Γ₈⊗(e + t₂) Jahn–Teller model: lowest level of a sector

An electronic quartet is coupled to five degenerate vibrations aᵢ through Hermitian 4×4 matrices with ΓᵢΓₖ + ΓₖΓᵢ = 2δᵢₖ. Their number of quanta, N = Σaᵢ†aᵢ, has no cut-off, and in units of one quantum
H = N + 0.8ΣᵢΓᵢ(aᵢ + aᵢ†).
Enclose the lowest energy E among the states that H connects to a state with no quanta.

Bounds are rounded outwards (lower ones down, upper ones up). Gaps, misses and percentage errors come from the printed numbers.

With A = ΣΓᵢaᵢ, anticommutation gives AA† + A†A = 2N + 5. So repeated A† generates a chain from N = 0, along which A†A takes the values 0, 5, 2, 7, 4, …. In this chain d(n) = ⟨n|H|n⟩ and β(n) = ⟨n−1|H|n⟩², counting sites from 0.
d(2j) = 2j, β(2j) = 0.64(2j).
d(2j+1) = 2j + 1, β(2j+1) = 0.64(2j+5).
Thus d = 0, 1, 2, 3, 4, 5, 6, 7, … and β = 0, 3.2, 1.28, 4.48, 2.56, 5.76, 3.84, 7.04, ….

For any weight q > 0, a link can lower the energy by at most qψ(n)² + (β/q)ψ(n−1)², by a completed square. So H ≥ diag R, with R(n) = d(n) − q(n) − β(n+1)/q(n+1) and q(0) = 0. The weights q(2j) = 2j and q(2j+1) = 0.4(2j+5) give
R(2j) = 2j − 2j − 1.6 = −1.6,
R(2j+1) = 2j + 1 − 0.4(2j+5) − 0.64 = 1.2j − 1.64.
So R = −1.6, −1.64, −1.6, −0.44, −1.6, … and E ≥ R(1) = −1.64.

Now keep sites 0 to 6 exact. For the tail, q(2j) = 0.8(2j) and q(2j+1) = 0.5(2j+5) give
R(2j) = 2j − 0.8(2j) − 1.28 = 0.4j − 1.28,
R(2j+1) = 2j + 1 − 0.5(2j+5) − 0.8 = j − 2.3.
Beyond site 6, R(n) ≥ R(8) = 0.32 ≥ x = −1.567, so there the pivots of H − x, eliminated inwards by p(n) = d(n) − x − β(n+1)/p(n+1), are at least q(n). From q(7) = 5.5, rounding down:
p(6): 7.567 − 7.04/5.5 → 6.287
p(5): 6.567 − 3.84/6.287 → 5.956
p(4): 5.567 − 5.76/5.956 → 4.599
p(3): 4.567 − 2.56/4.599 → 4.01
p(2): 3.567 − 4.48/4.01 → 2.449
p(1): 2.567 − 1.28/2.449 → 2.044
p(0): 1.567 − 3.2/2.044 → 0.001
All are positive, so E ≥ −1.567. The state ψ = (50, −44, 20, −11, 4, −1) has Σψ² = 4974 and Σdψ² = 1936 + 800 + 363 + 64 + 5 = 3168, and the links subtract 2(2200√3.2 + 880√1.28 + 220√4.48 + 44√2.56 + 4√5.76) ≥ 10953.4, so ⟨H⟩ ≤ (3168 − 10953.4)/4974 ≤ −1.565.

The coupling lowers the level by S = d(0) − E ≈ 1.57. Each row is a separate certificate, whose pivots keep more digits than the worked ones.
last site kept | lower (pivots) | upper (chain cut there) | gap/S | time
1 | −1.70 | −1.35 | 0.22 | 3 ms
2 | −1.581 | −1.499 | 0.052 | 3 ms
4 | −1.5671 | −1.5639 | 0.0020 | 4 ms
5 | −1.56616 | −1.56582 | 2.2e-4 | 3 ms
7 | −1.5660501 | −1.5660467 | 2.2e-6 | 3 ms
9 | −1.566049091 | −1.566049072 | 1.2e-8 | 4 ms

The bound −1.64 misses by 4.7% of S, of which 71% is ⟨R⟩ − R(1) and 29% the dropped squares. Uncertified, ⟨N⟩ ≈ 0.634.

Second-order perturbation theory about site 0 gives 0 − 3.2/1 ≈ −3.200, which is too low by 104% of S. Fourth order adds (3.2/1²)(3.2/1 − 1.28/2) ≈ 8.192, and the sum, 4.992, is too high by 418% of S.

With the couplings scaled by λ, new round weights, and the miss and S taken from each row's upper bound:
λ | bound from the least R | E | its miss/S
0.25 | −0.2000 | [−0.1759, −0.1758] | 14%
0.5 | −0.6400 | [−0.5634, −0.5633] | 14%
1.5 | −2.940 | [−2.753, −2.752] | 6.8%
2 | −4.685 | [−4.125, −4.124] | 14%
3 | −8.510 | [−7.568, −7.567] | 12%